One electron on the bare nuclei of C₂H₅NS (SMILES N/C=C/S)

The 9 nuclei of C₂H₅NS are fixed by this idealized Z-matrix, in bohr and degrees:
N1
C2 N1 2.6
C3 C2 2.55 N1 127
S4 C3 3.25 C2 122 N1 180
H5 N1 1.9 C2 114 C3 −150
H6 N1 1.9 C2 114 C3 −20
H7 C2 2.05 N1 112 H5 30
H8 C3 2.05 C2 120 N1 0
H9 S4 2.55 C3 98 C2 180
One nonrelativistic electron in ℝ³ has H = −½Δ − Σ Zᵢ/rᵢ in atomic units. We enclose the deepest levels of this ion, C₂H₅NS³⁹⁺.

Bounds are rounded outwards (lower ones down, upper ones up). Percentages come from the printed numbers.

Near a nucleus Z, the other 8 attract by Φ + U₁ + U₂ + …, where the multipole Uₗ has the angular mean square (Mₗrˡ)²/(2l+1), so M₁ is the field. Its 1s level should be near e = −Z²/2 − Φ. Distances are shown rounded, but all sums use them unrounded.
S4: Φ = 7/7.58 + 6/5.08 + 6/3.25 + 1/8.81 + 1/8.17 + 1/5.42 + 1/4.58 + 1/2.55 ≈ 4.981, so e ≈ −132.981. The fields, 0.57 from C3, 0.23 from C2, 0.15 from H9, 0.12 from N1 and 4 more, combine to M₁ = 0.965; M₂ = 0.222 and M₃ = 0.071.

Cutting space into disjoint balls and their exterior, with Neumann conditions, lowers every level. For a nucleus alone in a ball of radius d, the slopes of hydrogen's regular s and p solutions at Zd give floors, in units of Z²: S (d = 1) has its first two levels above −0.501×256 and −0.126×256; N (d = 0.7) has no level under −0.508×49; C (d = 0.7) has no level under −0.522×36; H (d = 0.6) has no level under −2.557. In S4's ball the others attract by at most Σ Z/(distance − 1) ≈ 7/6.58 + 6/4.08 + 6/2.25 + 1/7.81 + 1/7.17 + 1/4.42 + 1/3.58 + 1/1.55, which rounds up to 6.7. The exterior's potential is harmonic, so it is lowest on some ball's surface. For each ball, here are that attraction, the floors under its first two levels, and the floor under the potential on its surface.
ball | others | first | second | surface
N1 | 9.4 | −34.3 | – | −19.4
C2 | 12.5 | −31.3 | – | −21.1
C3 | 13.1 | −31.9 | – | −21.7
S4 | 6.7 | −135.0 | −39.0 | −22.7
H8 (the worst H) | 12.4 | −15.0 | – | −14.1
So at most one level lies under ρ = −39, set by S4's second level, and the ground energy is at least −135, against −800 for the united atom. The balls tried give no ρ a full hartree above the 1s levels of C and N, so those aren't enclosed.

With that count, Temple's lower bound lies about σ²/(−39 − e) under the energy of a trial function with variance σ². A plain 1s has σ² ≈ M₁²/Z² + 9M₂²/2Z⁴ + 45M₃²/Z⁶. The factor 1 + Σ Uₗ(1/(lZ²) + r/((l+1)Z)), over l ≤ L, cancels those multipoles and gains about 9M₁²/4Z⁴ + 15M₂²/2Z⁶ + 525M₃²/8Z⁸.
S4: σ² ≈ 0.965²/256 + 0.222²/14564 + 0.071²/372827 ≈ 0.0036, and with every remainder bounded it is at most 0.0037, costing 0.0037/94.0 = 3.9×10⁻⁵. Polarizing gains 3.2×10⁻⁵ + 2.2×10⁻⁸ + 7.7×10⁻¹¹, and leaves σ² ≤ 3.6×10⁻⁶, 2.2×10⁻⁸, 7.5×10⁻⁹ for L = 1, 2, 3.

Temple's and Ritz's bounds take 90 ms of interval arithmetic. The table has the level's enclosure without polarization, its widths before rounding as L grows, and the best enclosure.
level | near | L=0 | widths at L=1, 2, 3 | best | width/Φ
1 | S4 | [−132.980697, −132.980657] | 4×10⁻⁸, 2×10⁻¹⁰, 8×10⁻¹¹ | [−132.980689830, −132.980689829] | 2×10⁻⁸%

To more digits S4's e is in [−132.9806579, −132.9806578], so level 1 lies between 3.19×10⁻⁵ and 3.21×10⁻⁵ below it. The balls' −135 was 1.5% too low.